The three lowest ³D° levels of Li⁺, with the nucleus screened at κ = 0.02

Two electrons move in continuous space around a fixed nucleus of charge 3. In atomic units,
H = p₁²/2 + p₂²/2 − 3exp(−0.02r₁)/r₁ − 3exp(−0.02r₂)/r₂ + 1/r₁₂.
The ³D° sector has L = 2, odd parity and antisymmetry in the positions of 1 and 2. It has no s orbitals, so its continuum starts at E∞, the screened 2p energy of Li²⁺. Enclose its lowest levels E₁ ≤ E₂ ≤ E₃, relative to the binding energies Bₖ = E∞ − Eₖ, taking the bound on E₄ from a homotopy.

Bounds and the final ranges are rounded outwards (lower ends down, upper ends up), but Ritz values along the path to the nearest. Gaps, shortfalls and margins come from the printed numbers, unless stated otherwise.

The start. Dropping 1/r₁₂ leaves H(0), two electrons in −3exp(−0.02r)/r. Counting nodes in interval arithmetic gives −1.06598707266 ≤ E∞ ≤ −1.06598707259. Every other orbital with l ≥ 1 lies above −0.45, and twice that exceeds E∞, so below E∞ one electron stays in 2p. Screening raises a level by between 0 and 0.06:
orbital | Coulomb | screened ≥ | Coulomb + 0.06
3d | −0.50000 | −0.44205 | −0.44000
4d | −0.28125 | −0.22526 | −0.22125
5d | −0.18000 | −0.12639 | −0.12000
6d | −0.12500 | −0.07414 | −0.06500
7d | −0.09184 | −0.04403 | −0.03184
8d | −0.07031 | −0.02579 | −0.01031
9d | −0.05556 | −0.01449 | 0.00444
10d | −0.04500 | −0.00752 | 0.01500
11d | −0.03719 | −0.00336 | 0.02281
Adding E∞, the lowest ³D° levels of H(0) are at least −1.50804 (2p3d), −1.29125 (2p4d), −1.19238 (2p5d), −1.14013 (2p6d), −1.11002 (2p7d), −1.09178 (2p8d), −1.08048 (2p9d), −1.07351 (2p10d) and −1.06935 (2p11d).

The homotopy. H(t) = H(0) + t/r₁₂ increases with t, so a lower bound on a level holds for all later t. Each step picks a t at which level j is still under the known bound ρ on level j + 1, and bounds level j by Temple's inequality, Eⱼ ≥ ⟨H⟩ − σ²/(ρ − ⟨H⟩), for a function of 165 terms with variance σ². It starts from H(0)'s level 9, and rounds each bound down:
t | known | ⟨H(t)⟩ | σ² | new
0.185 | E₉ ≥ −1.06935 | −1.069480 | 9.71e-9 | E₈ ≥ −1.06956
0.385 | E₈ ≥ −1.06956 | −1.069743 | 3.65e-8 | E₇ ≥ −1.06995
0.6 | E₇ ≥ −1.06995 | −1.070193 | 7.17e-8 | E₆ ≥ −1.07049
0.835 | E₆ ≥ −1.07049 | −1.070736 | 9.94e-8 | E₅ ≥ −1.07115
1 | E₅ ≥ −1.07115 | −1.075723 | 1.32e-7 | E₄ ≥ −1.07576
So the index falls from 9 to 4, and that level's Ritz value at t = 1 is −1.07572.

The lowest Ritz values along the path, in the homotopy's space of 165 terms, with – for those above E∞:
t | E₁ | E₂ | E₃ | E₄ | E₅
0 | −1.50803 | −1.29124 | −1.19237 | −1.14012 | −1.11001
0.25 | −1.43263 | −1.24856 | −1.16513 | −1.12145 | −1.09665
0.5 | −1.36293 | −1.20913 | −1.14010 | −1.10443 | −1.08461
0.75 | −1.29902 | −1.17310 | −1.11737 | −1.08915 | −1.07400
1 | −1.24101 | −1.14061 | −1.09708 | −1.07572 | –

Temple and Lehmann. Take the bound on E₄ as ρ = −1.07576. No level lies between E₃ and ρ, so (H − E₃)(H + 1.07576) ≥ 0. Any ψ with ⟨H⟩ < −1.07576 and variance σ² then gives E₃ ≥ ⟨H⟩ − σ²/(−1.07576 − ⟨H⟩). Temple's bound uses the third Rayleigh–Ritz function, and Lehmann's the function that maximizes the right-hand side, among
ψ = [Aw₂P(Ω) + Aw₁P(Ω − 2)] exp(−1.5r₁ − 0.52r₂) + Aw₂P(Ω − 2) exp(−2.2r₁ − 2.2r₂) − (1 ↔ 2),
where wⱼ = xⱼ + iyⱼ, A = w₁z₂ − z₁w₂, and each P(n) is any polynomial of degree n in r₁, r₂, r₁₂ (absent for n < 0). The table gives the Ritz upper bound, that function's variance, the two lower bounds, and the gap from Lehmann to Ritz.
Ω | terms | Ritz | σ² | Temple | Lehmann | gap/B₃ | seconds
1 | 4 | −0.362 | 0.226 | – | – | – | 0.1
2 | 12 | −1.0764 | 0.00678 | −12 | −1.146 | 2.2 | 0.4
3 | 28 | −1.0941 | 0.00119 | −1.159 | −1.112 | 0.58 | 0.6
4 | 55 | −1.0966 | 2.87e-4 | −1.111 | −1.0982 | 0.051 | 1
5 | 96 | −1.09702 | 4.32e-5 | −1.0991 | −1.09717 | 0.0048 | 2
6 | 154 | −1.097071 | 5.90e-6 | −1.09735 | −1.097082 | 3.5e-4 | 6
Up to Ω = 1 the Ritz value exceeds −1.07576, so no lower bound is given. Interval arithmetic certifies −1.097082 ≤ E₃ ≤ −1.097071, and the upper bound gives the scale B₃ ≈ 0.03108.

A certificate of 10 terms:
ψ = (1 + 0.13r₁₂ − 0.07r₂² − 0.033r₂r₁₂ + 0.0057r₂³ + 0.0018r₂²r₁₂) Aw₂ exp(−1.5r₁ − 0.52r₂) + (0.14 − 0.031r₂ + 0.013r₁₂) Aw₁ exp(−1.5r₁ − 0.52r₂) + (1.5r₁₂) Aw₂ exp(−2.2r₁ − 2.2r₂) − (1 ↔ 2)
has ⟨H⟩ ≈ −1.0940 and σ² ≈ 3.76e-4. Subtracting 3.76e-4/0.01824 gives E₃ ≥ −1.115, which is 0.58 B₃ short of the upper bound. Refitting without each term in turn, with unrounded coefficients, multiplies the shortfall by 2.3, 1.9, 2.6, 1.8, 2.8, 1.6, 1.4, 1.2, 1.1, 1.3.

Uncertified moments of three trial functions for E₃, where a cusp is the mean logarithmic slope of ψ/A at contact:
function | Ritz, Ω = 2 | Lehmann, Ω = 2 (mostly level 2) | Ritz, Ω = 6
⟨r₁⟩ = ⟨r₂⟩ | 6.157 | 6.771 | 9.658
⟨r₁₂⟩ | 10.80 | 12.02 | 17.75
⟨1/r₁₂⟩ | 0.1528 | 0.09755 | 0.07617
cusp in r₁ (Kato's value: −1.5) | −1.484 | −1.502 | −1.500

Level 2. The lower bound on E₃, rounded down, now serves as ρ = −1.0971, with
ψ = [Aw₂P(Ω) + Aw₁P(Ω − 2)] exp(−1.5r₁ − 0.65r₂) + Aw₂P(Ω − 2) exp(−2.2r₁ − 2.2r₂) − (1 ↔ 2).
Ω | terms | Ritz | σ² | Temple | Lehmann | gap/B₂ | seconds
1 | 4 | −1.121 | 0.00654 | −1.40 | −1.25 | 1.7 | 0.07
2 | 12 | −1.138 | 0.00103 | −1.164 | −1.152 | 0.19 | 0.3
3 | 28 | −1.1404 | 1.75e-4 | −1.1445 | −1.1416 | 0.016 | 0.5
4 | 55 | −1.140598 | 1.45e-5 | −1.14094 | −1.140689 | 0.0012 | 0.9
5 | 96 | −1.1406075 | 1.19e-6 | −1.140635 | −1.1406136 | 8.2e-5 | 2
6 | 154 | −1.14060800 | 5.11e-8 | −1.1406092 | −1.14060829 | 3.9e-6 | 4
So −1.14060829 ≤ E₂ ≤ −1.14060800, and the upper bound gives the scale B₂ ≈ 0.07462.

A certificate of 9 terms:
ψ = (1 − 0.27r₂ + 0.093r₁₂ + 0.048r₂² − 0.0064r₁r₂ − 0.016r₂r₁₂ + 0.0052r₁r₁₂ − 0.0054r₂³ + 0.00015r₁r₂²) Aw₂ exp(−1.5r₁ − 0.65r₂) − (1 ↔ 2)
has ⟨H⟩ ≈ −1.14026 and σ² ≈ 2.76e-4. Subtracting 2.76e-4/0.04316 gives E₂ ≥ −1.1467, which is 0.082 B₂ short of the upper bound. Refitted without each term in turn, the shortfall grows by factors of 4.9, 2.1, 2.7, 1.7, 1.1, 2.7, 1.1, 2.8, 1.0.

What mattered for E₂. With the space at Ω = 5 restricted in one way at a time, the unrounded bounds lie this far from the unrounded Ritz value at Ω = 6, in units of B₂:
restriction | terms | Ritz above | Lehmann below
full space | 96 | 6.5e-6 | 7.4e-5
without exp(−2.2r₁ − 2.2r₂) | 76 | 2.8e-5 | 9.1e-4
no r₁₂ in P | 41 | 0.0097 | 0.070
even powers of r₁₂ in P | 60 | 8.1e-4 | 0.038
P linear in r₁₂ | 68 | 3.7e-5 | 0.0029
P quadratic in r₁₂ | 84 | 6.9e-6 | 1.6e-4
only the factor Aw₂ | 76 | 8.5e-6 | 1.6e-4

Level 1. The lower bound on E₂, rounded down, now serves as ρ = −1.141, with
ψ = [Aw₂P(Ω) + Aw₁P(Ω − 2)] exp(−1.5r₁ − 0.87r₂) + Aw₂P(Ω − 2) exp(−2.2r₁ − 2.2r₂) − (1 ↔ 2).
Ω | terms | Ritz | σ² | Temple | Lehmann | gap/B₁ | seconds
0 | 1 | −1.22 | 0.00999 | −1.35 | −1.35 | 0.74 | 0.05
1 | 4 | −1.2394 | 0.00126 | −1.253 | −1.251 | 0.066 | 0.08
2 | 12 | −1.24095 | 1.00e-4 | −1.2420 | −1.24146 | 0.0029 | 0.3
3 | 28 | −1.2410109 | 9.52e-6 | −1.241107 | −1.241068 | 3.3e-4 | 0.6
4 | 55 | −1.2410134 | 8.63e-7 | −1.2410221 | −1.2410195 | 3.5e-5 | 1
5 | 96 | −1.2410135908 | 8.60e-8 | −1.24101446 | −1.24101418 | 3.4e-6 | 2
6 | 154 | −1.2410135981 | 4.68e-9 | −1.241013645 | −1.241013633 | 2.0e-7 | 5
So −1.241013633 ≤ E₁ ≤ −1.2410135981, and the upper bound gives the scale B₁ ≈ 0.1750.

A certificate of 8 terms:
ψ = (1 + 0.19r₁₂ + 0.041r₂² − 0.035r₁r₂ − 0.019r₂r₁₂ + 0.034r₁r₁₂ − 0.013r₁₂² + 0.0016r₂r₁₂²) Aw₂ exp(−1.5r₁ − 0.87r₂) − (1 ↔ 2)
has ⟨H⟩ ≈ −1.240914 and σ² ≈ 4.15e-5. Subtracting 4.15e-5/0.099914 gives E₁ ≥ −1.24133, which is 0.0018 B₁ short of the upper bound. Refitted without each term in turn, the shortfall grows by factors of 73, 13, 15, 11, 1.7, 11, 2.5, 2.1.

Where the slack in E₁ is. By quadrature, each range of the larger distance holds these shares of the Ritz function's probability and variance:
max(r₁, r₂) | probability at Ω = 5 | σ² at Ω = 2 | σ² at Ω = 5
below 0.7 | < 0.1% | 3.9% | 1.9%
0.7 to 2 | 1.7% | 53.6% | 29.4%
2 to 5 | 52.4% | 28.9% | 61.1%
5 to 10 | 44.2% | 9.4% | 6.2%
above 10 | 1.7% | 4.2% | 1.4%

What the starting level buys:
start at t = 0 | steps in t | E₄ ≥ | margin over E₃'s upper bound, in B₃
E₄ ≥ −1.14013 | none | −1.14013 | too low
E₅ ≥ −1.11002 | 0.41 | −1.1109 | too low
E₆ ≥ −1.09178 | 0.34, 0.685 | −1.09335 | 0.12
E₇ ≥ −1.08048 | 0.285, 0.575, 0.875 | −1.0825 | 0.47
E₈ ≥ −1.07351 | 0.235, 0.475, 0.73, 1 | −1.07593 | 0.68
E₉ ≥ −1.06935 | 0.185, 0.385, 0.6, 0.835, 1 | −1.07576 | 0.69

What follows. One unit of energy is about 27.211 eV, and the approximate values come from the lower ends. The last 2 columns show how far each lower bound falls short of the best upper one, divided by that level's scale.
k | Bₖ | ≈ Bₖ in eV | H(0) | Lehmann
1 | 0.1750265254 to 0.1750265605 | 4.76 | 1.5 | 2.0e-7
2 | 0.07462092 to 0.07462122 | 2.03 | 2.0 | 3.9e-6
3 | 0.031083 to 0.031095 | 0.846 | 3.1 | 3.5e-4
The fourth ³D° level is bound by at most 0.0098.